Lehmann's bounds on two ¹Σ⁺ levels of He₃H⁵⁺ (line with spacings R, 2R/3 and R, R = 1.25 bohr)

Two electrons move in the continuum around fixed nuclei: He(1), He(2), He(3) and H lie on a line in that order, with spacings R, 2R/3 and R, where R = 1.25. In atomic units Ĥ = h₁ + h₂ + 1/r₁₂, with h = −∇²/2 − 2/r_He(1) − 2/r_He(2) − 2/r_He(3) − 1/r_H. Energies omit the nuclear repulsion, 4/0.8333 + 2/1.25 + 4/1.25 + 2/2.0833 + 4/2.0833 + 2/3.3333 ≈ 13.080. The point group is C∞v, of whose rotations about the z axis only multiples of 45° are used to sort the states. In the sector ¹Σ⁺ (totally symmetric), the levels are E₀ ≤ E₁ ≤ …, with each multiplet counted once. Enclose the lowest few together.

Energy bounds are rounded outwards (lower ones and ρ down, upper ones up), and certified gaps are rounded up. The height above E₀ and its percentage come from the printed bounds.

The states of h below −1.72 are counted by the eigenvalues above 1 of its Birman–Schwinger kernel. Expanding that in 1540 Sturmians, with a bound on the rest, shows that eigenvalue number 16 is at most 0.965, so there are only 15: 7×σ + 3×π + δ. Gaussian orbitals |i⟩ approximate those, and 4×σ + 2×π more allow for correlation. Bounds on their residuals prove h ≥ Σ eᵢ|i⟩⟨i| − 1.72(1 − P), where P projects on all 23. These are the main ones used below, with their radius about the centre of charge, their mean inverse distance from each kind of centre (which shows where they sit) and their e:

orbital | √⟨r²⟩ | ⟨1/r_He(1)⟩ | ⟨1/r_He(2)⟩ | ⟨1/r_He(3)⟩ | ⟨1/r_H⟩ | e
1σ | 0.750 | 0.70 | 1.98 | 1.72 | 0.58 | −6.677
2σ | 1.29 | 1.49 | 1.04 | 1.14 | 0.52 | −5.036
3σ | 1.48 | 1.22 | 1.21 | 1.01 | 0.72 | −3.965
4σ | 2.0 | 0.57 | 0.67 | 0.99 | 0.90 | −2.834
5σ | 2.0 | 0.51 | 0.74 | 0.61 | 0.71 | −2.573

Without repulsion a configuration has its bare energy, the sum of its e. A state with an electron outside P is only known to lie above −6.677 − 1.72 = −8.397, a ceiling on every bound from these orbitals. Bazley's projection restores part of the repulsion: by Cauchy–Schwarz, 1/r₁₂ is at least the operator that is (Q r₁₂ Q)⁻¹ on a set Q of configurations and 0 elsewhere, so that replacement lowers every level.

Alone in Q, a configuration is lifted by 1/⟨r₁₂⟩, which is less than its true ⟨1/r₁₂⟩, while the others stay at their bare energies. The lowest few are:

sector | configuration | bare | ⟨r₁₂⟩ | bare + 1/⟨r₁₂⟩ | ⟨1/r₁₂⟩
¹Σ⁺ | (1σ)² | −6.677 − 6.677 = −13.354 | 0.9466 | −12.30 | 1.41
¹Σ⁺ | 1σ 2σ | −6.677 − 5.036 = −11.713 | 1.220 | −10.89 | 1.13
¹Σ⁺ | 1σ 3σ | −6.677 − 3.965 = −10.642 | 1.451 | −9.95 | 1.06
¹Σ⁺ | (2σ)² | −5.036 − 5.036 = −10.072 | 1.475 | −9.39 | 1.01
¹Σ⁺ | 1σ 4σ | −6.677 − 2.834 = −9.511 | 1.881 | −8.98 | 0.769
¹Σ⁺ | 1σ 5σ | −6.677 − 2.573 = −9.250 | 1.980 | −8.74 | 0.662
¹Σ⁺ | 2σ 3σ | −5.036 − 3.965 = −9.001 | 1.266 | −8.21 | 1.15

That projection supplies a ρ ≤ Eₙ. Take the lowest n Ritz functions ψ of K correlated Gaussians, with upper bounds λ and residuals r = (Ĥ − λ)ψ. If their matrix of (Ĥ − x)(Ĥ − ρ) has k negative eigenvalues, then at least k levels lie between x and ρ, so Eₙ₋ₖ > x. That is Lehmann's bound. Even with half its kinetic energy, h is certified to stay above −9.3. So with T the electrons' kinetic energy and any s > 0, Ĥ + c ≥ (T + s)/2 for c = 18.6 + s/2. Dividing the product by Ĥ + c gives a weighted bound, in which (ρ + c)μ takes the place of ‖r‖² when x is near λ, for a certified μ ≥ 2⟨r|(T + s)⁻¹|r⟩. For comparison, "one by one" estimates the gap from applying that to single functions from the top down, each taking as its ρ the better of the result for the level above and Bazley's bound on it.

¹Σ⁺ has 11·12/2 (σ⊗σ) + 5·6/2 (π⊗π) + 1·2/2 (δ⊗δ) = 82 configurations. With Q made from the lowest orbitals:

orbitals | size of Q | E₀ ≥ | E₁ ≥ | E₂ ≥
1 | 1 | −12.298 | −11.713 | −10.642
2 | 3 | −12.275 | −10.874 | −10.642
3 | 6 | −12.242 | −10.858 | −9.857
5 | 7 | −12.233 | −10.858 | −9.857
7 | 16 | −12.210 | −10.822 | −9.836
15 | 35 | −12.199 | −10.814 | −9.812
19 | 56 | −12.177 | −10.788 | −9.794
23 | 82 | −12.138 | −10.777 | −9.747

Take n = 2, ρ = −9.747, s = 5 and c = 21.1. In brackets is each Ritz value's gap to its weighted lower bound, with both rounded outwards:

K | λ₀ | λ₁ | seconds
8 | −11.943 (1.503) | −10.555 (2.452) | 0.2
16 | −12.022 (0.371) | −10.661 (1.134) | 0.5
32 | −12.052 (0.096) | −10.703 (0.363) | 1.2
64 | −12.059 (0.018) | −10.715 (0.075) | 2.8
128 | −12.0607 (0.0024) | −10.7184 (0.0081) | 8.9
256 | −12.06093 (0.00024) | −10.71865 (0.00090) | 34

At K = 256, the certified gaps compare with the estimates from the matrix's diagonal alone:

level | ‖r‖²/(ρ − λ) | unweighted gap | μ(ρ + c)/(ρ − λ) | weighted gap | one by one
E₀ | 0.433/2.31393 ≈ 0.19 | 0.19 | 4.81×10⁻⁵·11.353/2.31393 ≈ 0.00024 | 0.00024 | 0.00037
E₁ | 0.493/0.97165 ≈ 0.51 | 0.51 | 7.60×10⁻⁵·11.353/0.97165 ≈ 0.00089 | 0.00090 | 0.00089

level | leading configurations (uncertified) | best enclosure | height above E₀
E₀ | (1σ)² 96% | [−12.06117, −12.06093] | —
E₁ | 1σ 2σ 91% | [−10.71955, −10.71865] | [1.34138, 1.34252] (±0.042%)